Three-photon Rabi model: can a converged truncation be trusted?

A doublet (σz = ±1, σ₊ = σ₋† = |↑⟩⟨↓|) couples to an untruncated oscillator a. In units of a's quantum,
H = a†a + 2.5σz + 0.05(a³ + a†³)(σ₊ + σ₋).
Among the states that H connects to |0,↓⟩ (no quanta), the lowest level seems to settle when a few are kept. Is that plateau the sector's ground energy?

Bounds are rounded outwards (lower ones down, upper ones up).

a³σ₊ annihilates |0,↓⟩, and a†³σ₊ and a†³σ₋ alternately generate |0,↓⟩, |3,↑⟩, |6,↓⟩, |9,↑⟩, |12,↓⟩, …. In this chain d(n) = ⟨n|H|n⟩ and β(n) = ⟨n−1|H|n⟩², counting sites from 0.
|6j,↓⟩: d(2j) = 6j − 2.5, β(2j) = 0.0025(6j)(6j−1)(6j−2).
|6j+3,↑⟩: d(2j+1) = (6j+3) + 2.5 = 6j + 5.5, β(2j+1) = 0.0025(6j+3)(6j+2)(6j+1).
Thus d = −2.5, 5.5, 3.5, 11.5, 9.5, 17.5, 15.5, 23.5, … and β = 0, 0.015, 0.3, 1.26, 3.3, 6.825, 12.24, 19.95, ….

Cut after sites 1, 2, 3, 4, 6 and 8, the chain gives the upper bounds −2.50187456, −2.50188634, −2.50188652, −2.50188652, −2.50188652 and −2.50188652.

Further along, a flat wave of alternating sign has about this energy:
n | (d(n) + d(n+1))/2 | β(n+1) | β(n+2) | mean d minus both √β
2 | 7.5 | 1.26 | 3.3 | 4.56
4 | 13.5 | 6.825 | 12.24 | 7.39
10 | 31.5 | 81.84 | 107.1 | 12.1
20 | 61.5 | 595.665 | 686.4 | 10.9
40 | 121.5 | 4539.315 | 4882.5 | −15.7
100 | 301.5 | 68858.265 | 70930.8 | −227
200 | 601.5 | 545416.515 | 553611.3 | −881
400 | 1201.5 | 4341633.015 | 4374222.3 | −2974

Far out, d grows as 6j and √β as √0.54·j^(3/2). Put the amplitudes 1, −1, … on the 2 sites from n = 2j, which have one link between them. The energy is (Σd − 2Σ√β)/2:
j | Σd | Σ√β ≥ | energy ≤
10 | 123 | 24.4 | 37.1
50 | 603 | 262.4 | 39.1
100 | 1203 | 738.52 | −137.0
200 | 2403 | 2083.65 | −882.1
1000 | 12003 | 23249.51 | −17248.0
Its leading term is (0 − 2·√0.54/2)j^(3/2) ≈ −0.735j^(3/2), which tends to −∞. So H has no lower bound in this sector, and −2.50188652 is not a ground-state energy.

Longer cuts give −2.50188652 after site 30, −18.73 after site 50 and −184 after site 100.